A sum of squares for the cluster model in a field on an infinite decorated chain of three sites per cell

Each site has a spin ½ with Pauli matrices X, Y, Z, and a string is a product of these. H is the sum of h over all shifts of the site numbers by multiples of 3. Enclose the ground-state energy per cell, e₀, for
  h = −Z₃X₄Z₆ − Z₂Z₃X₅Z₆Z₈ − Z₁Z₂X₃Z₄Z₅ − 2Y₁ − 3Y₂ − Y₃

Bounds are rounded outwards (lower ones down, upper ones up). Unless stated otherwise, percentages come from the rounded numbers as printed.

Giving each term its own lowest eigenvalue, e₀ ≥ −9. The aim is to write the energy as a constant plus squares A†A, whose means cannot be negative. H is unchanged by shifts. Average the ground state over them, and write ≃ between operators that then have equal means. In A†A, two strings with real coefficients leave a cross term only if they commute, and a relative factor i reverses that. Take
  A₁ = 5 − 2Z₃X₄Z₆ − 5Y₄ + iZ₁Z₂X₃Z₄X₅
    A₁†A₁ = 55 − 20Z₃X₄Z₆ − 50Y₄ + 10Z₁Z₂X₃X₄X₅ ≃ 55 − 20Z₃X₄Z₆ − 50Y₁ + 10Z₁Z₂X₃X₄X₅
  A₂ = 4 − 3Z₁Z₂X₃Z₄Z₅ − 3Y₅ − 2iZ₁Z₂X₃X₄Z₅
    A₂†A₂ = 38 − 24Z₁Z₂X₃Z₄Z₅ − 24Y₅ − 12Y₄ − 12Z₁Z₂X₃X₄X₅ ≃ 38 − 24Z₁Z₂X₃Z₄Z₅ − 24Y₂ − 12Y₁ − 12Z₁Z₂X₃X₄X₅
  A₃ = 9 − 4Z₂Z₃X₅Z₆Z₈ − 8Y₈ − iZ₂Z₃X₅X₆Z₈ + iZ₄Z₅X₆X₇Z₈
    A₃†A₃ = 163 − 72Z₂Z₃X₅Z₆Z₈ − 144Y₈ − 8Y₆ − 16Z₂Z₃X₅X₆X₈ + 16Z₄Z₅X₆X₇X₈ ≃ 163 − 72Z₂Z₃X₅Z₆Z₈ − 144Y₂ − 8Y₃ − 16Z₂Z₃X₅X₆X₈ + 16Z₁Z₂X₃X₄X₅
  A₄ = 4 − 2Z₆X₇Z₉ − 4Y₆ + iZ₂Z₃X₅Z₆X₈
    A₄†A₄ = 37 − 16Z₆X₇Z₉ − 32Y₆ + 8Z₂Z₃X₅X₆X₈ ≃ 37 − 16Z₃X₄Z₆ − 32Y₃ + 8Z₂Z₃X₅X₆X₈
Let W = 2A₁†A₁ + 3A₂†A₂ + A₃†A₃ + 2A₄†A₄, and compare it with the energy term by term:
operator | coefficient in W | in 72h
Z₃X₄Z₆ | 2·(−20) + 2·(−16) = −72 | −72
Z₂Z₃X₅Z₆Z₈ | −72 | −72
Z₁Z₂X₃Z₄Z₅ | 3·(−24) = −72 | −72
Y₁ | 2·(−50) + 3·(−12) = −136 | −144
Y₂ | 3·(−24) − 144 = −216 | −216
Y₃ | −8 + 2·(−32) = −72 | −72
Z₁Z₂X₃X₄X₅ | 2·10 + 3·(−12) + 16 = 0 | 0
Z₂Z₃X₅X₆X₈ | −16 + 2·8 = 0 | 0
1 | 2·55 + 3·38 + 163 + 2·37 = 461 | 0
So 72h ≃ W − 461 − 8Y₁. As ⟨W⟩ ≥ 0 and no string's mean exceeds 1 in size, e₀ ≥ (−461 − 8)/72 = −469/72 ≥ −6.5139.

For an upper bound, start from the state with Y₁ = Y₂ = Y₃ = 1, repeated every three sites. With c = cos θ and s = sin θ, U = exp(iθG/2) has U†PU = cP + i·sPG if P anticommutes with G. Apply U, with all its repeats, for
  G = Z₃Z₄Z₆, c₁ = 24/25, s₁ = 7/25
Only products of the fixed strings have nonzero means in the starting state, so ⟨Z₃X₄Z₆⟩ = s₁ = 7/25, ⟨Z₂Z₃X₅Z₆Z₈⟩ = ⟨Z₁Z₂X₃Z₄Z₅⟩ = 0, ⟨Y₁⟩ = c₁ = 24/25, ⟨Y₂⟩ = 1, ⟨Y₃⟩ = c₁² = 576/625. This gives ⟨h⟩ = −7/25 − 2·(24/25) − 3 − 576/625 = −6.1216.

Hence −6.5139 ≤ e₀ ≤ −6.1216, a gap of 6.4% of the trial energy's depth below the spectrum's mean (at 0). A ring of 12 sites gives −6.219 (uncertified). Of the unrounded lower bound's slack in that ring, in shares rounded to add up, the squares in turn hold 11%, 25%, 37%, 25%, and the leftover terms 2%.